BN¹¹⁺ at a bond length of 0.6, 5fσ state: a lower bound for an excited state, by cutting at its nodes

An electron moves around two fixed nuclei on the z axis: A, of charge 7, at z = −0.3, and B, of charge 5, at z = 0.3. Its distances are a from A and b from B. In atomic units, without the constant Coulomb energy between A and B,
  H = −∇²/2 + V, with V = −7/a − 5/b.
Use the prolate spheroidal coordinates λ = 5(a + b)/3 and μ = 5(a − b)/3, and let p = λ² − μ², so that λ ≥ 1, −1 ≤ μ ≤ 1 and V = 20μ/(3p) − 40λ/p. The eigenfunctions with angular momentum 0 about the axis can be taken to be a function of λ times a function of μ. E is the energy of the one with one node in λ and three nodes in μ, named here by its united-atom limit. Numerically, E ≈ −2.98600 (computed). The task is to prove E ≥ −3 without a basis set.

On functions of λ and μ, 0.18p(H + 3) acts as the sum of
  L = −(λ² − 1)∂²/∂λ² − 2λ∂/∂λ + 0.54λ² − 7.2λ and
  M = −(1 − μ²)∂²/∂μ² + 2μ∂/∂μ + 1.2μ − 0.54μ².
Let F be L's eigenvalue with one node, and G be M's with three nodes. If −3 is replaced by a higher energy, F + G falls, because p > 0, and it vanishes at E. So the claim is that F + G ≥ 0. Numerically F ≈ −11.6676 and G ≈ 11.7406, so the two lower bounds can afford to lose 0.0730 between them.

To bound an eigenvalue with n nodes, cut the range at any n points. Vanishing there is n conditions, so by the min–max principle the eigenvalue is at least the lowest of the pieces' own lowest eigenvalues, for functions that vanish at the cuts. Nothing is lost if the cuts are at the true nodes. By Barta's inequality, a piece's lowest eigenvalue is at least the infimum of w = Lφ/φ, or Mφ/φ, for any smooth φ that is positive inside it. Take φ to be exp(−S) times a factor that vanishes at the cuts, with separate coefficients in S on each piece. Each round works on one variable, and first tries moving its cuts, if any are free to move. If there are none, or that wins back too little of the loss, it adds a term instead. The terms to try are drawn at random from a short list, with some constants sized from the computed mean of λ on its outermost piece. They are judged by the total over the pieces, since moving the cuts can share out a gain. Optimized values are only computed. The losses come from the printed numbers, as does the final percentage, which is rounded up.

A hydrogen-like 5f orbital with this energy has its radial node at r ≈ 1.63. At that distance from the axis in the midplane, λ = √(1 + 100r²/9), so first cut at λ = 5.5.
On 1 ≤ λ ≤ 5.5, with φ = (5.5 − λ) exp(−αλ),
  w = −α²(λ² − 1) + (2α − 7.2)λ + 0.54λ² − 2α(λ² − 1)/(5.5 − λ) + 2λ/(5.5 − λ).
The best choice is α ≈ −0.144, for which inf w ≈ −14.8.
On λ ≥ 5.5, with φ = (λ − 5.5) exp(−αλ),
  w = −α²(λ² − 1) + (2α − 7.2)λ + 0.54λ² + 2α(λ² − 1)/(λ − 5.5) − 2λ/(λ − 5.5).
The best choice is α ≈ 0.407, for which inf w ≈ −13.5.

First cut μ at the nodes of the united atom's spherical harmonic, μ = −0.77, 0 and 0.77.
On −1 ≤ μ ≤ −0.77, with φ = (−0.77 − μ) exp(−αμ),
  w = −α²(1 − μ²) + (1.2 − 2α)μ − 0.54μ² − 2α(1 − μ²)/(−0.77 − μ) − 2μ/(−0.77 − μ).
The best choice is α ≈ 1.59, for which inf w ≈ 9.97.
On −0.77 ≤ μ ≤ 0, with φ = −μ(0.77 + μ) exp(−αμ),
  w = −α²(1 − μ²) + (1.2 − 2α)μ − 0.54μ² + (−2 + 1.54μ + 6μ²)/(μ(0.77 + μ)) − 2α(1 − μ²)(−0.77 − 2μ)/(μ(0.77 + μ)).
The best choice is α ≈ 0.837, for which inf w ≈ 10.99.
On 0 ≤ μ ≤ 0.77, with φ = μ(0.77 − μ) exp(−αμ),
  w = −α²(1 − μ²) + (1.2 − 2α)μ − 0.54μ² − (−2 − 1.54μ + 6μ²)/(μ(0.77 − μ)) + 2α(1 − μ²)(0.77 − 2μ)/(μ(0.77 − μ)).
The best choice is α ≈ −0.751, for which inf w ≈ 11.97.
On 0.77 ≤ μ ≤ 1, with φ = (μ − 0.77) exp(−αμ),
  w = −α²(1 − μ²) + (1.2 − 2α)μ − 0.54μ² + 2α(1 − μ²)/(μ − 0.77) + 2μ/(μ − 0.77).
The best choice is α ≈ −1.53, for which inf w ≈ 12.22.

Round 1. The bounds lose 3.1 on F and 1.8 on G, so work on F. An attempt to move the cut gains little. The piece whose bound is furthest below its own computed level is λ ≥ 5.5, where the best S is about 0.4λ, for which w is 107.1, −5.4, −13.2, −6.3 and 52.3 at λ = 5.6, 6.5, 8.2, 12.5 and 20.9. Try another term in S:
  term | inf w on each piece
  1/λ | −12.91, −11.24
  ln(1 + λ) | −12.51, −10.94
  1/(10 + λ) | −12.96, −11.11
  λ³ | −13.70, −13.53
On the unbounded piece, λ² or λ³ would send w to −∞, so neither is ever used there, and the last entry in such a row is just the old bound.
Keep ln(1 + λ), which has the highest total, so that S = αλ + β ln(1 + λ).

Round 2. The bounds lose 0.84 on F and 1.8 on G, so work on G. The lowest piece is −1 ≤ μ ≤ −0.77. A piece's level rises as it shrinks, so adjust the cuts numerically, towards equal bounds. Rounded, the new cuts are at μ = −0.793, −0.049 and 0.753, and inf w on the pieces is 11.34, 11.34, 11.33 and 11.36.

Round 3. The bounds lose 0.84 on F and 0.41 on G, so work on F. The lowest piece is 1 ≤ λ ≤ 5.5. A piece's level rises as it shrinks, so adjust the cut numerically, towards equal bounds. Rounded, the new cut is at λ = 5.24, and inf w on the pieces is −12.00 and −12.01.

Round 4. The bounds lose 0.34 on F and 0.41 on G, so work on G. An attempt to move the cuts gains little. The piece whose bound is furthest below its own computed level is −0.049 ≤ μ ≤ 0.753, where the best S is about −0.66μ, for which w is 34.14, 12.52, 11.34, 11.70 and 13.76 at μ = −0.01, 0.17, 0.35, 0.53 and 0.69. Try another term in S:
  term | inf w on each piece
  1/(2 − μ) | 11.50, 11.86, 11.60, 11.49
  ln(1 + μ²) | 11.42, 11.83, 11.90, 11.44
  μ⁴ | 11.48, 11.51, 11.48, 11.50
  1/(2 + μ) | 11.48, 11.59, 11.92, 11.52
  μ³ | 11.49, 11.60, 11.58, 11.51
Keep ln(1 + μ²), which has the highest total, so that S = αμ + β ln(1 + μ²).

Round 5. The bounds lose 0.34 on F and 0.32 on G, so work on F. An attempt to move the cut gains little. The piece whose bound is furthest below its own computed level is 1 ≤ λ ≤ 5.24, where the best S is about 0.903λ − 4.4 ln(1 + λ), for which w is −9.79, −11.80, −11.91, −11.39 and −10.89 at λ = 1.2, 2.1, 3.1, 4.1 and 4.9. Try another term in S:
  term | inf w on each piece
  λ² | −11.763, −12.012
  1/λ | −11.636, −11.771
  1/(1 + λ) | −11.693, −11.762
  ln(10 + λ) | −11.744, −11.772
Keep 1/λ, which has the highest total, so that S = αλ + β ln(1 + λ) + γ/λ.

Round 6. The bounds lose 0.10 on F and 0.32 on G, so work on G. The lowest piece is −1 ≤ μ ≤ −0.793. A piece's level rises as it shrinks, so adjust the cuts numerically, towards equal bounds. Rounded, the new cuts are at μ = −0.7969, −0.0502 and 0.758, and inf w on the pieces is 11.683, 11.679, 11.683 and 11.680.

Round 7. The bounds lose 0.10 on F and 0.062 on G, so work on F. The lowest piece is λ ≥ 5.24. A piece's level rises as it shrinks, so adjust the cut numerically, towards equal bounds. Rounded, the new cut is at λ = 5.261, and inf w on the pieces is −11.6760 and −11.6745.

Round 8. The bounds lose 0.0084 on F and 0.062 on G, so work on G. An attempt to move the cuts gains little. The piece whose bound is furthest below its own computed level is 0.758 ≤ μ ≤ 1, where the best S is about −9.9655μ + 8.5 ln(1 + μ²), for which w is 12.908, 12.300, 11.833, 11.683 and 11.760 at μ = 0.77, 0.82, 0.88, 0.93 and 0.98. Try another term in S:
  term | inf w on each piece
  μ⁶ | 11.768, 11.700, 11.694, 11.765
  ln(2 − μ) | 11.771, 11.700, 11.688, 11.768
  μ³ | 11.771, 11.698, 11.687, 11.770
  1/(2 − μ) | 11.771, 11.702, 11.689, 11.767
Keep 1/(2 − μ), which has the highest total, so that S = αμ + β ln(1 + μ²) + γ/(2 − μ).

The bounds are now about −11.6760 and 11.6888, whose sum is safely positive. So it is enough to prove F ≥ −11.68 and G ≥ 11.68. On each piece, try subsets of the terms, and keep the fewest that leave room for rounding. Round their coefficients one at a time, optimizing the rest again. With these rounded coefficients, each piece's inequality is one for a polynomial on an interval, and is proved by Bernstein subdivision:
  1 ≤ λ ≤ 5.261: φ = (5.261 − λ) exp(−S) with S = 0.746λ − 3.06 ln(1 + λ) + 1.68/λ gives w ≥ −11.68
  λ ≥ 5.261: φ = (λ − 5.261) exp(−S) with S = 0.73484λ − 2.925 ln(1 + λ) + 1.95/λ gives w ≥ −11.68
  −1 ≤ μ ≤ −0.7969: φ = (−0.7969 − μ) exp(−S) with S = 16.5/(2 − μ) gives w ≥ 11.68
  −0.7969 ≤ μ ≤ −0.0502: φ = (0.7969 + μ)(−0.0502 − μ) exp(−S) with S = 0.637μ + 0.18 ln(1 + μ²) + 3/(2 − μ) gives w ≥ 11.68
  −0.0502 ≤ μ ≤ 0.758: φ = (0.0502 + μ)(0.758 − μ) exp(−S) with S = −1.047μ + 0.49 ln(1 + μ²) gives w ≥ 11.68
  0.758 ≤ μ ≤ 1: φ = (μ − 0.758) exp(−S) with S = −2.1μ + 0.7/(2 − μ) gives w ≥ 11.68
Hence F + G ≥ 0, and E ≥ −3, which is within 0.47% of the computed E.